An exciton in a dielectric quantum well

Both carriers lie in the midplane of a slab of width L = 0.5, with 3/2 times its surroundings' permittivity, so v = 1/r + 2Σ 0.2ⁿ/√(r² + 0.25n²) over n ≥ 1. In excitonic units the relative motion in the continuum plane has H = −½∇² + V, with V = −v. Enclose E, the third level with angular momentum m = 0.

Bounds are rounded outwards (lower ones down, upper ones up), and coefficients so as to lower each tangent and raise the parabola. Gaps and percentages come from the printed numbers.

Near 0, v ≈ 1/r + 0.8926, and far out v ≈ 1.5/r − (15/128)/r³. Since V ≥ −1.5/r, the Coulomb level with two nodes, n = 5/2, gives E ≥ −1.5²/(2·2.5²) = −9/50. V is convex in 1/r, so it lies above its tangent at r = 4.3, −0.0028 − 1.483/r. Hence E ≥ −0.0028 − 1.483²/(2·2.5²) ≥ −0.1788. V is concave in r², so it lies below the parabola −0.1405 + 0.000183r² that touches at r = 16. Its frequency is ω = √0.000366, so E ≤ −0.1405 + 5ω ≤ −0.0448.

Some values, each from the unrounded v:
r | r·v | V | tangent | parabola
0.2 | 1.17 | −5.83 | −7.42 | −0.140
0.7 | 1.38 | −1.97 | −2.12 | −0.140
2 | 1.48 | −0.738 | −0.744 | −0.140
4 | 1.49 | −0.373 | −0.374 | −0.138
5 | 1.50 | −0.299 | −0.299 | −0.136
7 | 1.50 | −0.214 | −0.215 | −0.132
10 | 1.50 | −0.150 | −0.151 | −0.122
20 | 1.50 | −0.0750 | −0.0770 | −0.0673
40 | 1.50 | −0.0375 | −0.0399 | 0.152

Temple's E ≥ ⟨H⟩ − variance/(ρ − ⟨H⟩) needs a floor ρ under all but three levels of m = 0. The tangent at r = 8.2, with n = 7/2, gives −0.0005 − 1.495²/(2·3.5²) ≥ −0.0918. That is used as ρ.

Lehmann's and Ritz's bounds from (1 + (α − 2)r)exp(−αr), with a geometric sequence of α chosen afresh in each row. The moments (uncertified) are Ritz's, and the variance is that of the mixture with the highest Temple bound. Gaps are relative to the binding at the best upper bound.
functions | first α | ratio | ⟨r⟩ | ⟨v⟩ | variance | lower | upper | gap/binding | seconds, given the α
3 | 0.39 | 2 | 7.32 | 0.311 | 1.3e-4 | −0.1624 | −0.1604 | 0.012 | 0.08
4 | 0.4 | 1.5 | 7.31 | 0.312 | 8.6e-5 | −0.16142 | −0.16045 | 0.0060 | 0.04
5 | 0.5 | 1.3 | 7.07 | 0.313 | 9.6e-6 | −0.16115 | −0.16104 | 6.8e-4 | 0.05
7 | 0.5 | 1.3 | 7.06 | 0.314 | 3.2e-6 | −0.161095 | −0.161049 | 2.9e-4 | 0.07
10 | 0.4 | 1.3 | 7.05 | 0.314 | 9.2e-8 | −0.16105083 | −0.16105020 | 3.9e-6 | 0.09
14 | 0.3 | 1.3 | 7.05 | 0.314 | 8.0e-10 | −0.1610502937 | −0.1610502849 | 5.5e-8 | 0.1

So −0.1610502937 ≤ E ≤ −0.1610502849. Half of the variance comes from r < 3.5 with three functions, and from r < 16 with 14. Relative to the binding energy, the earlier lower bounds fall short of the best upper one by 12% (Coulomb) and 11% (tangent).

Some low levels:
m, level | tangent | parabola | lower | upper
0, 1 | −2.809 | −0.965 | −2.67888 | −2.67887
1, 1 | −0.4757 | −0.275 | −0.45815 | −0.45814
0, 2 | −0.4757 | −0.1243 | −0.41517 | −0.41516
2, 1 | −0.1788 | −0.1243 | −0.17733 | −0.17732
1, 2 | −0.1788 | −0.0699 | −0.17141 | −0.17140
0, 3 | −0.1788 | −0.0448 | −0.16106 | −0.16105
So 2p lies at least 0.0429 below 2s, with which 1/r makes it degenerate. The first two s levels' upper bounds give binding energies in the ratio 6.5, against 9 for 1/r.